Relaxation rate of a birth–death process with division

A count n = 0, 1, 2, … rises by one at rate b(n) = 6 + n (inflow + division) and falls by one at rate d(n) = 0.1n(n + 6) (recombination with an excess partner). Bound the generator's gap Δ, with no cut-off on n.

Bounds are rounded outwards (lower ones down, upper ones up), and the constant B in Hardy's inequality is rounded up. Percentages come from the printed bounds.

For any observable f, the differences f(n+1) − f(n) decay under a tridiagonal matrix whose row n is −d(n), a(n) = b(n) + d(n+1), −b(n+1). Constants drop out, so its lowest level is Δ. A positive trial vector with successive ratios v(n) gives Chen's Barta-type bound Δ ≥ inf κ(n), κ = a(n) − d(n)/v(n−1) − b(n+1)v(n).
With v = 1, κ = 0.2n − 0.3, and runs −0.3, −0.1, 0.1, 0.3, 0.5, 0.7, …. Its least value is at n = 0, and gives no bound.

From π(n+1)/π(n) = b(n)/d(n+1), the equilibrium π runs 0.00012, 0.0010, 0.0044, 0.013, 0.029, 0.053, 0.081, 0.106, 0.124, 0.128, 0.120, 0.103, 0.081, 0.059, 0.040, 0.025, 0.015, 0.0085, 0.0045, 0.0023, …, with median 9. Hardy's inequality gives Δ ≥ 1/(4B), where B is the largest product of a tail's probability and the resistance Σ1/(πb) between it and the median. From the unrounded π, the largest on each side are 0.1810 × 2.333 for n ≤ 6 and 0.2378 × 1.613 for n ≥ 12. So Δ ≥ 1/(4 × 0.423) ≥ 0.591.

To force κ ≥ x, take p(n) = b(n+1)v(n) from the pivots p(n) = a(n) − x − b(n)d(n)/p(n−1):
n | b | d | a | p at x = 1.44, rounded down | at 1.46, up
0 | 6 | 0 | 6.7 | 5.26 | 5.24
1 | 7 | 0.7 | 8.6 | 6.228 | 6.205
2 | 8 | 1.6 | 10.7 | 7.204 | 7.178
3 | 9 | 2.7 | 13 | 8.186 | 8.155
4 | 10 | 4 | 15.5 | 9.173 | 9.136
5 | 11 | 5.5 | 18.2 | 10.16 | 10.12
6 | 12 | 7.2 | 21.1 | 11.15 | 11.11
7 | 13 | 9.1 | 24.2 | 12.15 | 12.1
8 | 14 | 11.2 | 27.5 | 13.15 | 13.09
9 | 15 | 13.5 | 31 | 14.16 | 14.08
10 | 16 | 16 | 34.7 | 15.18 | 15.06
11 | 17 | 18.7 | 38.6 | 16.21 | 16.04
12 | 18 | 21.6 | 42.7 | 17.27 | 17.01
13 | 19 | 24.7 | 47 | 18.38 | 17.96
14 | 20 | 28 | 51.5 | 19.59 | 18.86
15 | 21 | 31.5 | 56.2 | 20.99 | 19.67
16 | 22 | 35.2 | 61.1 | 22.76 | 20.28
17 | 23 | 39.1 | 66.2 | 25.24 | 20.4
18 | 24 | 43.2 | 71.5 | – | 19.22
19 | 25 | 47.5 | 77 | – | 13.76
20 | 26 | 52 | 82.7 | – | −17.01
As p(17) ≥ b(18), continue with v = 1. Then κ(18 + j) − 1.44 ≥ 0.2j + 1.86 ≥ 0, so Δ ≥ 1.44. The pivot −17.01 shows that a finite block has a level at or below 1.46, so Δ ≤ 1.46.

The same two tests, with x optimized:
pivots kept | tail v | Δ ≥ | Δ ≤ | width over the best upper bound | seconds
4 | 1 | 0.233 | 3.85 | 249% | 0.03
8 | 1 | 0.864 | 2.48 | 111% | 0.02
12 | 1 | 1.29 | 1.79 | 34% | 0.03
15 | 1 | 1.417 | 1.56 | 9.9% | 0.03
19 | 1 | 1.4488 | 1.462 | 0.91% | 0.03
23 | 1 | 1.45087 | 1.45141 | 0.037% | 0.03
27 | 1 | 1.45093 | 1.45096 | 0.0021% | 0.03

So 1.45093 ≤ Δ ≤ 1.45096, a width of 0.0021% of the upper bound. Hardy reaches 41% of that bound. The test function n has ⟨b⟩/Var n ≈ 15.4/9.75, about 1.09 times that bound (uncertified).